Confining the equilibrium size of ¹Σ⁺ in two electrons on charges 1 and 1/2

Two electrons move in the continuum around fixed point charges: X(1) and X(2) are a distance R apart. In atomic units Ĥ = h₁ + h₂ + 1/r₁₂ + C/R, with h = −∇²/2 − 1/r_X(1) − (1/2)/r_X(2). Here C/R is the centres' exact repulsion, so C is 0.5. The point group is C∞v, of whose rotations about the z axis only multiples of 45° are used to sort the states. E(R) is the lowest level in ¹Σ⁺ (totally symmetric). Where is its minimum?

Bounds are rounded outwards (lower ones down, upper ones up), and each chord's constant term comes from its rounded slope. Gaps and percentages come from the printed numbers, and the gaps are rounded up.

At each size, h is replaced by certified lower bounds on its levels, and 1/r₁₂ by the smaller (Q r₁₂ Q)⁻¹ on a set Q of orbital pairs. That is Bazley's lower bound on E, and it also gives a ρ below the next level. A normalized ψ of K correlated Gaussians gives the upper bound λ, with residual r = (Ĥ − λ)ψ. For a shift c that makes Ĥ + c positive, (Ĥ − E)(Ĥ − ρ)/(Ĥ + c) ≥ 0. This weighted form of Temple's inequality puts E within the gap μ(ρ + c)/(ρ − λ) of λ, for a certified μ ≥ ⟨r|(Ĥ + c)⁻¹|r⟩, rounded up far enough to cover the rounding of λ. An uncertified scan with a small basis locates the well and guides the choice of sizes. At R = 1.62, where ρ = −0.558 and c = 2.872:

K | λ | weighted gap
8 | −0.744 | 0.00875·2.314/0.186 ≤ 0.109
16 | −0.7477 | 0.00172·2.314/0.1897 ≤ 0.0210
32 | −0.74848 | 0.000245·2.314/0.19048 ≤ 0.00298
64 | −0.748577 | 2.11×10⁻⁵·2.314/0.190577 ≤ 0.000257
128 | −0.7485853 | 1.56×10⁻⁶·2.314/0.1905853 ≤ 0.0000190
256 | −0.74858585 | 1.87×10⁻⁷·2.314/0.19058585 ≤ 0.00000228

The well's lowest upper bound is U = −0.74858585, at R = 1.62. Other sizes, each with its own c, can do with fewer Gaussians where they lie well above that:

R | Bazley | ρ | K | λ | weighted gap | best lower bound L | seconds
0.6 | −0.5025 | −0.236 | 8 | −0.4801 | 0.00845·2.991/0.2441 ≤ 0.1036 | −0.5025 | 9.4
1.1 | −0.7329 | −0.502 | 32 | −0.71808 | 0.000217·2.524/0.21608 ≤ 0.00254 | −0.72062 | 12
1.39 | −0.7575 | −0.544 | 64 | −0.744435 | 1.97×10⁻⁵·2.397/0.200435 ≤ 0.000236 | −0.744671 | 15
1.52 | −0.7604 | −0.553 | 128 | −0.7479297 | 1.55×10⁻⁶·2.339/0.1949297 ≤ 0.0000186 | −0.7479483 | 19
1.577 | −0.7608 | −0.555 | 256 | −0.74848247 | 2.20×10⁻⁷·2.328/0.19348247 ≤ 0.00000265 | −0.74848512 | 33
1.6 | −0.7606 | −0.557 | 256 | −0.74856873 | 1.73×10⁻⁷·2.311/0.19156873 ≤ 0.00000209 | −0.74857082 | 32
1.608 | −0.7605 | −0.558 | 256 | −0.74858184 | 1.99×10⁻⁷·2.312/0.19058184 ≤ 0.00000242 | −0.74858426 | 31
1.62 | −0.7604 | −0.558 | 256 | −0.74858585 | 1.87×10⁻⁷·2.314/0.19058585 ≤ 0.00000228 | −0.74858813 | 28
1.625 | −0.7604 | −0.558 | 256 | −0.74858212 | 1.73×10⁻⁷·2.315/0.19058212 ≤ 0.00000211 | −0.74858423 | 36
1.634 | −0.7605 | −0.559 | 256 | −0.74856754 | 2.02×10⁻⁷·2.316/0.18956754 ≤ 0.00000247 | −0.74857001 | 30
1.658 | −0.7601 | −0.559 | 256 | −0.74848131 | 1.85×10⁻⁷·2.3/0.18948131 ≤ 0.00000225 | −0.74848356 | 35
1.72 | −0.7594 | −0.562 | 128 | −0.7479669 | 1.50×10⁻⁶·2.288/0.1859669 ≤ 0.0000185 | −0.7479854 | 16
1.88 | −0.7562 | −0.566 | 64 | −0.745099 | 2.35×10⁻⁵·1.999/0.179099 ≤ 0.000263 | −0.745362 | 13
2.3 | −0.7462 | −0.568 | 64 | −0.731883 | 2.50×10⁻⁵·1.945/0.163883 ≤ 0.000297 | −0.732180 | 10
3.5 | −0.6962 | −0.561 | 32 | −0.68901 | 0.000321·1.907/0.12801 ≤ 0.00479 | −0.69380 | 8.1
6.5 | −0.6394 | −0.598 | 8 | −0.628 | 0.0118·1.896/0.030 ≤ 0.746 | −0.6394 | 9.6

Scaling lengths by R turns R²Ĥ into a kinetic energy plus R times a fixed potential, so R²E is concave and lies above its chords. Between sizes a and b, R²(E − U) is therefore at least its own chord less |U|(R − a)(b − R). Give each size with L > U the reach w = R√((L − U)/|U|), rounded down. By Cauchy–Schwarz, E stays above U between two sizes whose reaches add up to more than the step between them:

R | L − U | w | w + next w, against the step
0.6 | 0.24608585 | 0.344 | 0.556 > 0.5
1.1 | 0.02796585 | 0.212 | 0.312 > 0.29
1.39 | 0.00391485 | 0.1 | 0.1443 > 0.13
1.52 | 0.00063755 | 0.0443 | 0.0625 > 0.057
1.577 | 0.00010073 | 0.0182 | 0.02536 > 0.023
1.6 | 0.00001503 | 0.00716 | 0.0095 > 0.008
1.608 | 0.00000159 | 0.00234 | —
1.62 | −0.00000228 | no reach | —
1.625 | 0.00000162 | 0.00239 | 0.0099 > 0.009
1.634 | 0.00001584 | 0.00751 | 0.02681 > 0.024
1.658 | 0.00010229 | 0.0193 | 0.068 > 0.062
1.72 | 0.00060045 | 0.0487 | 0.1717 > 0.16
1.88 | 0.00322385 | 0.123 | 0.463 > 0.42
2.3 | 0.01640585 | 0.34 | 1.286 > 1.2
3.5 | 0.05478585 | 0.946 | 3.426 > 3
6.5 | 0.10918585 | 2.48 | —

For small R, uniting the centres and dropping the electrons' repulsion (1s², charge 3/2) gives E ≥ −2.25 + 0.5/R, which is at least −0.59 up to R = 0.3. Its reach there is 0.138, and 0.482 > 0.3 joins it to R = 0.6. Over R ≤ 6.5, then, E is lowest between R = 1.608 and 1.625 (±0.53%), which proves a local minimum. The chords there, rounded down to R²E ≥ 1.95139303 − 2.41727637R and 1.96732156 − 2.42710880R, keep E above −0.7485967 and −0.7485885, so that minimum is in [−0.7485967, −0.74858585]. Reaching R = 6.5 from there costs at least 0.10918585. The minimum is between 0.12358585 and 0.1235967 below separated centres with one 1s electron on a charge 1 and one 1s electron on a charge 1/2 (−1/2 − 1/8 = −0.625), a depth known to ±0.0044%. Bazley's bounds alone first exceed U at R = 1.1 and 2.3, going outwards.